Weighted clusters for the spin-1/2 Heisenberg model on a partly bond-decorated lonsdaleite lattice, J = (1, 1)

Spins 1/2 sit on the infinite lonsdaleite lattice with an extra site on each bond of one kind. Its 3D cell has ten sites (A1 to A4, B1 to B6), and B1(1,0,0) is B1 shifted by (1,0,0) cells. Each cell's 14 bonds form two symmetry classes:
class 1, J₁ = 1: A1–B1, A1–B2, A1–B3, A2–B1(1,0,0), A2–B2(0,−1,0), A2–B3, A3–B4, A3–B5(1,0,0), A3–B6(0,−1,0), A4–B4, A4–B5, A4–B6 (making sheets)
class 2, J₂ = 1: A1–A4(0,0,1), A2–A3 (original bonds, making dimers)
H = Σ J Sᵢ·Sⱼ counts each bond once, with ħ = 1. Bound the ground-state energy per site, e.

Bounds are rounded outwards (lower ones down, upper ones up). Unless stated otherwise, gaps and percentages come from the printed numbers.

Let c₁, c₂ be the means of ⟨S·S⟩ over each class. Then e = 1.2 c₁ + 0.2 c₂. Adding angular momenta shows 3c₁ ≥ −5/4 on a three-arm star (A1, B1, B2, B3) and 3c₁ + c₂ ≥ −3/2 on a four-arm star (A1, B1, B2, B3, A4(0,0,1)). Multiplying by 0.2 and 0.2 and summing gives e ≥ −0.5500.

Any state bounds e from above. These repeat a unit along the given cell vectors, perhaps with commuting or disjoint gates on top, so that interval arithmetic can evaluate them on the infinite lattice.
optimized unit | repeated by | e ≤
ten unentangled spins | (1,0,0) (0,1,0) (0,0,1) | −0.35 + 10⁻⁶
ten spins with 14 commuting gates exp(−iθSᶻSᶻ), one a bond, in local axes | (1,0,0) (0,1,0) (0,0,1) | −0.4810
one 16-site and one 4-site cluster | (1,2,0) (1,1,−1) (1,0,0) | −0.4517
two 10-site clusters joined by five 4-site gates | (1,2,0) (1,0,0) (0,0,1) | −0.4931

For Anderson's cluster bound, spread one cell's total couplings, 12 for c₁ and 2 for c₂, over the matching terms in a cluster, to make an operator W. Averaged over its symmetry copies, ⟨W⟩ = 10e in the ground state, so e ≥ λ/10 for its lowest eigenvalue λ. The weights can be tuned, and other terms added with weights that cancel over equivalent places, since neither changes that average. These are six of 46 clusters tried with tuned weights, each the best trade-off of bound and simplicity in its size range, except III, picked as a weaker contrast:
I, A1 with its four neighbours: A1, A4(0,0,1), B1, B2, B3
II, B1 with its two neighbours and five further sites: B1, A2(−1,0,0), A1, A3(−1,0,0), B2, B3, B3(−1,0,0), B2(−1,−1,0)
III, a class-2 bond with its six neighbours: A1, A4(0,0,1), B1, B2, B3, B4(0,0,1), B5(0,0,1), B6(0,0,1)
IV, B1 with its two neighbours and eight further sites: B1, A2(−1,0,0), A1, A3(−1,0,0), B2, B3, A4(0,0,1), B3(−1,0,0), B2(−1,−1,0), A1(−1,0,0), A1(−1,−1,0)
V, B1 with its two neighbours and ten further sites: B1, A1, A2(−1,0,0), A3(−1,0,0), A4(0,0,1), B2, B3, B3(−1,0,0), B2(−1,−1,0), A2, A1(−1,0,0), A2(0,1,0), A1(−1,−1,0)
VI, B1 with its two neighbours and twelve further sites: B1, A1, A2(−1,0,0), A3(−1,0,0), A4(0,0,1), B5, B5(0,0,1), B2, B3, B3(−1,0,0), B2(−1,−1,0), A2, A1(−1,0,0), A2(0,1,0), A1(−1,−1,0)

The table has certified lower bounds on e, with the number of free weights in brackets. The gap is from a row's best bound to the best trial state's energy, relative to that energy's magnitude, 0.4931.
cluster | sites | bonds by class | equal weights | tuned weights | added pair terms | added four-site terms | gap | seconds
I | 5 | 3+1 | −0.5373 | none free | none free | none free | 9.0% | <0.1
II | 8 | 6+1 | −0.5422 | −0.5301 (3) | −0.5213 (8) | −0.5203 (37) | 5.5% | 0.2
III | 8 | 6+1 | −0.5373 | none free | none free | none free | 9.0% | <0.1
IV | 11 | 8+2 | −0.5823 | −0.5241 (5) | −0.5131 (19) | not run | 4.1% | 0.4
V | 13 | 10+2 | −0.6221 | −0.5233 (2) | −0.5120 (9) | not run | 3.8% | 0.7
VI | 15 | 12+2 | −0.6350 | −0.5225 (3) | −0.5117 (12) | not run | 3.8% | 12
On VI, tuned weights close 79% of the gap from −0.6350 and added pair terms 7.6%.

Number the sites of IV from 1 to 11. Each row's terms share its weight evenly.
for | terms | equal weight | mean in a ground state of that W | tuned weight
c₁ | 1–2 | 1.5 | −0.435 | 2.5
c₁ | 1–3 | 1.5 | −0.304 | 2.2
c₁ | 2–8, 2–9 | 3 | −0.237 | 3.9
c₁ | 3–5, 3–6 | 3 | −0.420 | 3.1
c₁ | 8–10, 9–11 | 3 | −0.681 | 0.3
c₂ | 2–4 | 1 | −0.400 | 1.1
c₂ | 3–7 | 1 | −0.300 | 0.9
Equal weights let c₁ be −0.681 on 8–10 but −0.237 on the equivalent 2–8. Tuning gives these two terms the weights 0.15 and 2.0, and both means become −0.392 in a mixture of the tuned W's lowest states. For total Sᶻ = 1/2, 3/2, 5/2, 7/2, 9/2, W's lowest levels are −5.2407, −5.2407, −5.1729, −5.0711, −1.5741, and no other sector goes below the least of them. With these rounded weights, interval Cholesky factorization proves W ≥ −5.2408, so e ≥ −0.5241.

That optimum still tells apart operators that the lattice makes equivalent. Added terms equalize the sets (a), (b) and (c) in turn, each the best of up to four tried, using eight of the 14 further free weights.
set | added terms | mean just before its turn | weight
(a) | S·S on 1–10, 1–11 | −0.256 | −0.62
(a) | S·S on 2–5, 2–6 | −0.168 | 1.38
(a) | S·S on 3–8, 3–9 | −0.172 | −0.63
(a) | S·S on 8–11, 9–10 | −0.298 | −0.13
(b) | S·S on 2–7 | −0.152 | 0.41
(b) | S·S on 3–4 | −0.216 | −0.1
(b) | S·S on 4–10, 4–11 | −0.289 | −0.31
(c) | S·S on 1–5, 1–6 | 0.229 | 0.92
(c) | S·S on 1–8, 1–9 | 0.218 | −1.79
(c) | S·S on 5–6 | 0.250 | 0.25
(c) | S·S on 8–9 | 0.220 | 0.62
The seven earlier weights are now 3.08, 0.9, 6.41, 0.73, 0.88, 1.83, 0.17. With this rounding, W ≥ −5.1420, so e ≥ −0.5142, a gain of 0.0099. With unrounded weights, the three steps bring 57%, 31% and 12% of the gain. The table's −0.5131 comes from a separate certificate, with all 19 free weights tuned to seven decimals.

The best lower bound is the table's entry for VI with added pair terms, whose certificate isn't printed. So −0.5117 ≤ e ≤ −0.4931, which is 0.1431 to 0.1617 below the unentangled state's −0.35. Quantum Monte Carlo on 1440 sites at temperature 1/40 gives an uncertified −0.4971 ± 0.0001, 78% of the way from the lower bound to the upper.
uncertified mean | optimum of cluster VI | best trial state | difference × coefficient in e
c₁ | −0.3808 | −0.3701 | 0.0128
c₂ | −0.2733 | −0.2455 | 0.0056
The last column adds up to 0.0184, which differs from cluster VI's gap of 0.0186 owing to rounding.

Retuning cluster V, without added terms, at other values of J₂ gives these bounds, beside its uncertified means:
J₂ | e ≥ | c₁ | c₂
0.25 | −0.4903 | −0.40 | −0.16
0.5 | −0.4994 | −0.40 | −0.20
0.75 | −0.5105 | −0.40 | −0.24
1.25 | −0.5380 | −0.38 | −0.31
1.5 | −0.5542 | −0.38 | −0.34
2 | −0.5912 | −0.36 | −0.40
Used as a trial state at another J₂, the original ground state has energy e + (0.2 c₂)(J₂ − 1), which can't be below that row's bound. Since e ≤ −0.4931, J₂ = 2 gives c₂ ≥ (−0.5912 + 0.4931)/0.2 ≥ −0.491 and J₂ = 0.25 gives c₂ ≤ (−0.4903 + 0.4931)/(−0.15) ≤ −0.018.